Ising network of six spins with a uniform cavity mode

With Pauli matrices X, Y, Z, and no cut-off on the quanta, whose energy is the unit,
H = h + a†a + gV(a + a†), g = 0.4,
h = X₁ + X₂ + X₃ + X₄ + X₅ + X₆ + 0.5(Z₁Z₂ + Z₁Z₅ + Z₂Z₃ + Z₂Z₆ + Z₃Z₄ + Z₄Z₅ + Z₄Z₆ + Z₅Z₆),
V = Z₁ + Z₂ + Z₃ + Z₄ + Z₅ + Z₆.
Enclose the lowest energy E.

Bounds are rounded outwards (lower ones down, upper ones up). Gaps come from the printed numbers.

h has the lowest level −6.4897. With |A|² = A†A, dropping |a + gV|² leaves h − 0.16V² ≥ −7.208, where
V² = 6 + 2(Z₁Z₂ + Z₁Z₃ + Z₁Z₄ + Z₁Z₅ + Z₁Z₆ + Z₂Z₃ + Z₂Z₄ + Z₂Z₅ + Z₂Z₆ + Z₃Z₄ + Z₃Z₅ + Z₃Z₆ + Z₄Z₅ + Z₄Z₆ + Z₅Z₆).
The bound ignores the commutators
C = [h, V] = −2i(Y₁ + Y₂ + Y₃ + Y₄ + Y₅ + Y₆),
D = [V, C] = −4(X₁ + X₂ + X₃ + X₄ + X₅ + X₆),
C†C = 24 + 8(Y₁Y₂ + Y₁Y₃ + Y₁Y₄ + Y₁Y₅ + Y₁Y₆ + Y₂Y₃ + Y₂Y₄ + Y₂Y₅ + Y₂Y₆ + Y₃Y₄ + Y₃Y₅ + Y₃Y₆ + Y₄Y₅ + Y₄Y₆ + Y₅Y₆).

Eigenstates have ⟨[H, Va]⟩ = ⟨(C − V)a − gV²⟩ = 0. Adding cg times this and its adjoint turns the square into |a + g(1 − c)V − gcC|², and leaves h − g²[(1 + c²)V² − c(1 − c)D + c²C†C]. Its lowest level, a lower bound on E for any c, is at least −6.923 at c = 0.1, −6.843 at 0.15, −6.806 at 0.2, −6.816 at 0.25 and −6.881 at 0.3 (near the best of eleven values tried, 20 ms in all). For c = 0.2 the operator is
h − 0.1664V² + 0.0256D − 0.0064C†C = −1.152 + 0.8976(X₁ + X₂ + X₃ + X₄ + X₅ + X₆) − 0.0512(Y₁Y₂ + Y₁Y₃ + Y₁Y₄ + Y₁Y₅ + Y₁Y₆ + Y₂Y₃ + Y₂Y₄ + Y₂Y₅ + Y₂Y₆ + Y₃Y₄ + Y₃Y₅ + Y₃Y₆ + Y₄Y₅ + Y₄Y₆ + Y₅Y₆) + 0.1672(Z₁Z₂ + Z₁Z₅ + Z₂Z₃ + Z₂Z₆ + Z₃Z₄ + Z₄Z₅ + Z₄Z₆ + Z₅Z₆) − 0.3328(Z₁Z₃ + Z₁Z₄ + Z₁Z₆ + Z₂Z₄ + Z₂Z₅ + Z₃Z₅ + Z₃Z₆).

The adiabatic bound works with the coordinate q = (a + a†)/2 instead. The zero-point energy of an oscillator of frequency κ gives a†a ≥ (1 − κ²)q² − (1 − κ)/2, and what is left can be minimized at each q. The lowest level of h + 0.8qV is concave in q, so it lies above its chords, and its slope is at most 4.8 in size. At q = 0, ±0.4, …, ±2.8 it is at least −6.49, −6.605, −6.947, −7.513, −8.303, −9.308, −10.511, −11.883. With κ = 0.5 the worst piece is −6.49 − 0.2875q + 0.75q² − 0.25, at q ≈ 0.192, so E ≥ −6.768. A finer and wider grid gives −6.742 at κ = 0.5, and a coherent state at q = 0 gives E ≤ −6.489.

Ritz gives −6.624 with 1 quantum, −6.656 with 2, −6.6699 with 4 and −6.671419 with 8. From below, E ≥ x if every 64×64 pivot Fₙ = h + n − x − (n + 1)g²VFₙ₊₁⁻¹V is positive, where a completed square shows Fₙ ≥ n/2 for large n. With that and Ritz at 32 quanta, E is in [−6.6714297, −6.6714296] (0.1 s). Relative to the shift from h's level (≈ 0.182) the gaps are 295% (square), 74% (commutator) and 39% (adiabatic).

uncertified means | h | V² | D | C†C
lowest level at c = 0 | −6.22 | 6.20 | 22.99 | 21.69
at c = 0.2 | −6.32 | 5.46 | 22.76 | 24.31
Ritz state, with ⟨a†a⟩ ≈ 0.13 | −6.26 | 4.55 | 21.87 | 34.52

As g varies, with the lower bounds on the left:
g | square | commutator (c) | adiabatic (κ) | E | coherent state
0.1 | −6.525 | −6.505 (0.2) | −6.505 (0.97) | [−6.499, −6.498] | −6.489
0.2 | −6.635 | −6.553 (0.2) | −6.540 (0.9) | [−6.526, −6.525] | −6.489
0.3 | −6.842 | −6.641 (0.2) | −6.616 (0.75) | [−6.577, −6.576] | −6.489
0.4 | −7.208 | −6.806 (0.2) | −6.742 (0.5) | [−6.672, −6.671] | −6.489
0.6 | −10.379 | −10.192 (0.1) | −10.473 (0) | [−10.012, −10.011] | −9.961
0.8 | −19.637 | −19.584 (0.03) | −20.014 (0) | [−19.521, −19.520] | −19.513